Density-matrix bounds for H₂BBO as its B–H bonds stretch, (4e, 5o)

The model geometry is planar C2v, with these bond lengths in Å: B1–O 1.20; B1–B2 1.68; B2–H1, B2–H2 1.20. Angles: O–B1–B2 180°, H1–B2–B1 120°. From there B2–H1 and B2–H2 are set to r = 1, 1.2, 1.4, 1.7, 2, 2.4 and 3 Å, the pieces moving rigidly. At each point H is the Coulomb Hamiltonian of 4 electrons in the 5 natural orbitals of a ¹A₁ CASSCF/cc-pVDZ solution, with 8 inner orbitals (6 a₁, 1 b₁, 1 b₂) kept full. This finite model is defined by its integrals in double precision, and its lower bounds say nothing about the continuum.

Orbitals at 1.2 Å (C2v labels; main atomic weights):
1 (b₂): σ(B–H); B2 2p 51%, H 1s 47%
2 (a₁): σ(B–H); H 1s 50%, B2 2s 29%
3 (a₁): σ*(B–H); H 1s 48%, B2 2s 36%
4 (b₂): σ*(B–H); H 1s 52%, B2 2p 43%
5 (b₁): B2 2pπ

E(r) is H's lowest singlet eigenvalue, in millihartree (mEh) from −125.423 hartree. The correlation energy will mean its depth below the restricted Hartree–Fock solution of H that is reached from Φ, the closed-shell determinant of these orbitals with most weight in that state. How do the lower bounds hold up along this path, and do MP2 or coupled cluster fall below them?

Energy bounds are rounded outwards (lower ones down, upper ones up), and MP2, CCSD and CCSD(T) energies towards E. The bounds' gaps, and the percentages that follow, come from the printed numbers, and are rounded up where marked ≤.

⟨H⟩ is linear in the one- and two-electron density matrices (the moments), so its minimum under conditions that every state obeys is a lower bound, here certified in interval arithmetic. The minimizing moments are called the optimum. With annihilators a, occupations n = a†a and their total N, ⟨B†B⟩ ≥ 0 for any linear combination B of monomials aa (D), a†a† (Q) or a†a (G). For aaa (T1) or a†aa (T2), the three-electron terms cancel in ⟨B†B + BB†⟩ ≥ 0. The moments are spin-invariant, and obey the sum rules ⟨X(N − 4)⟩ = ⟨XS_z⟩ = 0 for X = 1 or a†a.

Full CI gives the trial state Ψ (¹A₁), which is numerically exact, so the gaps below are the lower bounds' own slack.
r | natural occupations | weight of Φ | correlation energy | E ≤
1 Å | 1.99 1.98 0.01 0.01 0.01 | 0.99 | 25.9 | 23.646
1.2 Å | 1.98 1.98 0.02 0.02 0.01 | 0.98 | 32.8 | −33.266
1.4 Å | 1.97 1.97 0.03 0.03 0.01 | 0.97 | 42.0 | −11.897
1.7 Å | 1.93 1.93 0.08 0.06 0.01 | 0.93 | 60.8 | 63.415
2 Å | 1.87 1.85 0.16 0.11 0.01 | 0.87 | 87.8 | 138.923
2.4 Å | 1.75 1.65 0.37 0.22 0.02 | 0.72 | 138 | 209.907
3 Å | 1.83 1.06 0.94 0.09 0.08 | 0.48 | 255 | 244.105

Lower bounds, with each gap as a share of the correlation energy:
r | DQ | DQG | DQG+T1 | DQG+T1+T2
1 Å | 9.52 (55%) | 22.679 (3.7%) | 23.521 (0.48%) | 23.644 (≤ 0.0078%)
1.2 Å | −55.7 (68%) | −34.566 (4.0%) | −33.470 (0.62%) | −33.270 (0.012%)
1.4 Å | −42.0 (72%) | −13.506 (3.8%) | −12.166 (0.64%) | −11.903 (0.014%)
1.7 Å | 20.4 (71%) | 61.546 (3.1%) | 62.986 (0.71%) | 63.404 (0.018%)
2 Å | 76.3 (71%) | 136.79 (2.4%) | 138.252 (0.76%) | 138.899 (0.027%)
2.4 Å | 59.9 (109%) | 207.46 (1.8%) | 208.935 (0.70%) | 209.878 (0.021%)
3 Å | 55.8 (74%) | 242.945 (0.45%) | 243.704 (0.16%) | 244.103 (≤ 0.00079%)
mean seconds | 0.01 | 0.02 | 0.03 | 0.08

Next is the DQG optimum, uncertified. An eigenvalue is the least value of a condition's mean square over B with coefficients of norm 1 (– if above −10⁻⁵).
r | DQG gap | largest difference from Ψ's occupations | T1 eigenvalue | T2 eigenvalue | gap closed by T1
1 Å | 0.967 | 0.0015 | −0.0012 | −0.0017 | 87%
1.2 Å | 1.300 | 0.0018 | −0.0014 | −0.0026 | 84%
1.4 Å | 1.609 | 0.0028 | −0.0021 | −0.0037 | 83%
1.7 Å | 1.869 | 0.0044 | −0.0028 | −0.0054 | 77%
2 Å | 2.133 | 0.0060 | −0.0042 | −0.0088 | 69%
2.4 Å | 2.447 | 0.0088 | −0.012 | −0.029 | 60%
3 Å | 1.160 | 0.020 | −0.0096 | −0.021 | 65%

At 1.2 Å, Ψ has the leading weights |22000⟩ 0.980, |11110⟩ 0.0073, |20002⟩ 0.0035 (digits are occupations of that point's natural orbitals, in order). The DQG optimum violates T2, for example on orbitals 2 [σ(B–H)] and 3, 4 [σ*(B–H)]. Take B₁ = a†₃↓a₄↑a₂↓ and B₂ = a†₄↓a₃↑a₂↓ (braces are anticommutators).
rounded mean of | Ψ | DQG
{B₁†, B₁} = n₂↓(1−n₃↓)n₄↑ + (1−n₂↓)n₃↓(1−n₄↑) = n₃↓ − n₂↓n₃↓ + n₂↓n₄↑ − n₃↓n₄↑ | 0.0064 | 0.0088
{B₂†, B₂} = n₂↓n₃↑(1−n₄↓) + (1−n₂↓)(1−n₃↑)n₄↓ | 0.0029 | 0.0007
{B₁†, B₂} = −[n₂↓ + (1−n₂↓)]a†₄↑a†₄↓a₃↓a₃↑ = −a†₄↑a†₄↓a₃↓a₃↑ | −0.0042 | −0.0039
In the last column the cross term's size exceeds the Cauchy–Schwarz limit √(0.0088×0.0007) = 0.0025. For B = B₁ + 2B₂, ⟨B†B + BB†⟩ = 0.0088 + 4×0.0007 − 4×0.0039 = −0.0040, against 0.0012 in Ψ. Alone, this 2×2 block gives E ≥ −34.438, closing 9.8% of the gap.

That optimum also violates T1, for example on orbitals 1, 2 [σ(B–H)], 3 [σ*(B–H)] and 5 [B2 2pπ]. Take B₁ = a₅↓a₅↑a₃↑, B₂ = a₃↑a₁↓a₁↑ and B₃ = a₃↑a₂↓a₂↑.
rounded mean of | Ψ | DQG
{B₁†, B₁} = n₃↑n₅↑n₅↓ + (1−n₃↑)(1−n₅↑)(1−n₅↓) = 1 − n₃↑ − n₅↑ − n₅↓ + n₃↑n₅↑ + n₃↑n₅↓ + n₅↑n₅↓ | 0.9875 | 0.9885
{B₂†, B₂} = n₁↑n₁↓n₃↑ + (1−n₁↑)(1−n₁↓)(1−n₃↑) | 0.0067 | 0.0085
{B₃†, B₃} = n₂↑n₂↓n₃↑ + (1−n₂↑)(1−n₂↓)(1−n₃↑) | 0.0063 | 0.0043
{B₁†, B₂} = [n₃↑ + (1−n₃↑)]a†₅↑a†₅↓a₁↓a₁↑ = a†₅↑a†₅↓a₁↓a₁↑ | −0.0171 | −0.0170
{B₁†, B₃} = [n₃↑ + (1−n₃↑)]a†₅↑a†₅↓a₂↓a₂↑ = a†₅↑a†₅↓a₂↓a₂↑ | −0.0586 | −0.0623
{B₂†, B₃} = [n₃↑ + (1−n₃↑)]a†₁↑a†₁↓a₂↓a₂↑ = a†₁↑a†₁↓a₂↓a₂↑ | 0.0051 | 0.0043
For B = B₁ − 5B₂ + 14B₃, the last column gives ⟨B†B + BB†⟩ = 0.9885 + 25×0.0085 + 196×0.0043 + 10×0.0170 − 28×0.0623 − 140×0.0043 = −0.1326, against 0.2060 in Ψ. Alone, this 3×3 block gives E ≥ −34.518, closing 3.7% of the gap.

At 2.4 Å, where the DQG gap is largest in mEh, Ψ has the leading weights |22000⟩ 0.719, |11110⟩ 0.114, |20200⟩ 0.072. The DQG optimum violates T2, for example on orbitals 1, 2 [σ(B–H)] and 3 [σ*(B–H)]. Take B₁ = a†₃↓a₂↑a₁↑, B₂ = a†₂↓a₃↑a₁↑ and B₃ = a†₁↓a₂↑a₁↑.
rounded mean of | Ψ | DQG
{B₁†, B₁} = n₁↑n₂↑(1−n₃↓) + (1−n₁↑)(1−n₂↑)n₃↓ = n₃↓ + n₁↑n₂↑ − n₁↑n₃↓ − n₂↑n₃↓ | 0.737 | 0.722
{B₂†, B₂} = n₁↑(1−n₂↓)n₃↑ + (1−n₁↑)n₂↓(1−n₃↑) | 0.083 | 0.079
{B₃†, B₃} = n₁↑(1−n₁↓)n₂↑ + (1−n₁↑)n₁↓(1−n₂↑) | 0.003 | 0.000
{B₁†, B₂} = −[n₁↑ + (1−n₁↑)]a†₂↑a†₂↓a₃↓a₃↑ = −a†₂↑a†₂↓a₃↓a₃↑ | 0.239 | 0.242
{B₁†, B₃} = −[n₁↑n₂↑ − (1−n₁↑)(1−n₂↑)]a†₁↓a₃↓ = (1 − n₁↑ − n₂↑)a†₁↓a₃↓ | −0.009 | 0.009
{B₂†, B₃} = [n₁↑ + (1−n₁↑)]a†₁↓a†₃↑a₂↓a₂↑ = a†₁↓a†₃↑a₂↓a₂↑ | −0.003 | −0.005
For B = B₁ − 3B₂ − 3B₃, the last column gives ⟨B†B + BB†⟩ = 0.722 + 9×0.079 + 9×0.000 − 6×0.242 − 6×0.009 − 18×0.005 = −0.163, against 0.077 in Ψ. Alone, this 3×3 block gives E ≥ 207.61, closing 6.1% of the gap.

That optimum also violates T1, for example on orbitals 1, 2 [σ(B–H)] and 3, 4 [σ*(B–H)]. Take B₁ = a₄↑a₃↓a₃↑, B₂ = a₄↑a₂↓a₂↑ and B₃ = a₄↑a₃↑a₁↓.
rounded mean of | Ψ | DQG
{B₁†, B₁} = n₃↑n₃↓n₄↑ + (1−n₃↑)(1−n₃↓)(1−n₄↑) = 1 − n₃↑ − n₃↓ − n₄↑ + n₃↑n₃↓ + n₃↑n₄↑ + n₃↓n₄↑ | 0.7419 | 0.7199
{B₂†, B₂} = n₂↑n₂↓n₄↑ + (1−n₂↑)(1−n₂↓)(1−n₄↑) | 0.0812 | 0.0840
{B₃†, B₃} = n₁↓n₃↑n₄↑ + (1−n₁↓)(1−n₃↑)(1−n₄↑) | 0.0074 | 0.0021
{B₁†, B₂} = [n₄↑ + (1−n₄↑)]a†₃↑a†₃↓a₂↓a₂↑ = a†₃↑a†₃↓a₂↓a₂↑ | −0.2394 | −0.2418
{B₁†, B₃} = −[n₃↑n₄↑ − (1−n₃↑)(1−n₄↑)]a†₃↓a₁↓ = (1 − n₃↑ − n₄↑)a†₃↓a₁↓ | 0.0101 | −0.0063
{B₂†, B₃} = [n₄↑ + (1−n₄↑)]a†₂↑a†₂↓a₃↑a₁↓ = a†₂↑a†₂↓a₃↑a₁↓ | −0.0028 | −0.0049
For B = B₁ + 3B₂ + 3B₃, the last column gives ⟨B†B + BB†⟩ = 0.7199 + 9×0.0840 + 9×0.0021 − 6×0.2418 − 6×0.0063 − 18×0.0049 = −0.0820, against 0.1131 in Ψ. Alone, this 3×3 block gives E ≥ 207.50, closing 1.6% of the gap.

At 3 Å, Ψ has the leading weights |22000⟩ 0.481, |20200⟩ 0.425, |02002⟩ 0.022. The DQG optimum violates T1, for example on orbitals 1 [on B2], 3 [nonbonding], 4 [B2 2p] and 5 [B2 2pπ]. Take B₁ = a₅↓a₅↑a₄↑, B₂ = a₄↑a₃↓a₃↑ and B₃ = a₄↑a₁↓a₁↑.
rounded mean of | Ψ | DQG
{B₁†, B₁} = n₄↑n₅↑n₅↓ + (1−n₄↑)(1−n₅↑)(1−n₅↓) = 1 − n₄↑ − n₅↑ − n₅↓ + n₄↑n₅↑ + n₄↑n₅↓ + n₅↑n₅↓ | 0.913 | 0.910
{B₂†, B₂} = n₃↑n₃↓n₄↑ + (1−n₃↑)(1−n₃↓)(1−n₄↑) | 0.521 | 0.526
{B₃†, B₃} = n₁↑n₁↓n₄↑ + (1−n₁↑)(1−n₁↓)(1−n₄↑) | 0.041 | 0.040
{B₁†, B₂} = [n₄↑ + (1−n₄↑)]a†₅↑a†₅↓a₃↓a₃↑ = a†₅↑a†₅↓a₃↓a₃↑ | −0.005 | 0.007
{B₁†, B₃} = [n₄↑ + (1−n₄↑)]a†₅↑a†₅↓a₁↓a₁↑ = a†₅↑a†₅↓a₁↓a₁↑ | −0.191 | −0.194
{B₂†, B₃} = [n₄↑ + (1−n₄↑)]a†₃↑a†₃↓a₁↓a₁↑ = a†₃↑a†₃↓a₁↓a₁↑ | 0.004 | −0.051
For B = 2B₁ + B₂ + 8B₃, the last column gives ⟨B†B + BB†⟩ = 4×0.910 + 0.526 + 64×0.040 + 4×0.007 − 32×0.194 − 16×0.051 = −0.270, against 0.729 in Ψ. Alone, this 3×3 block, the better of two tried, gives E ≥ 243.003, closing 5.0% of the gap.

MP2, CCSD (iterated from the CISD amplitudes) and CCSD(T) are floating-point values for the same H, on the restricted Hartree–Fock solution that Φ relaxes to. A value below a lower bound is marked with the first rung that shows it. Unmarked values lie above E.
r | HOMO–LUMO gap (hartree) | MP2 | CCSD | CCSD(T)
1 Å | 0.92 | 31.3 | 23.679 | 23.658
1.2 Å | 0.84 | −22.7 | −33.209 | −33.243
1.4 Å | 0.76 | 3.1 | −11.776 | −11.846
1.7 Å | 0.65 | 88.3 | 63.80 | 63.589
2 Å | 0.49 | 178.7 | 140.13 | 139.47
2.4 Å | 0.34 | 277.9 | 214.6 | 211.78
3 Å | 0.16 | 343.4 | 242.99 < DQG+T1 | 238.1 < DQG
CCSD is below this H's exact energy at 3 Å, by at least 244.103 − 242.99 = 1.113 mEh (0.44% of the correlation energy). CCSD(T) is below this H's exact energy at 3 Å, by at least 244.103 − 238.1 = 6.003 mEh (2.4% of the correlation energy).

One point's lower bound and another's upper bound enclose E(3 Å) − E(1.2 Å), which the trial energies put at 277.371.
conditions | at least | at most | width over that
DQG | 242.945 − (−33.266) = 276.211 | 244.105 − (−34.566) = 278.671 | 0.89%
DQG+T1 | 243.704 − (−33.266) = 276.97 | 244.105 − (−33.470) = 277.575 | 0.22%
DQG+T1+T2 | 244.103 − (−33.266) = 277.369 | 244.105 − (−33.270) = 277.375 | 0.0022%
DQG proves that 1.2 Å is the lowest of these points in this orbital space, whereas DQ cannot rule out 1.4 Å.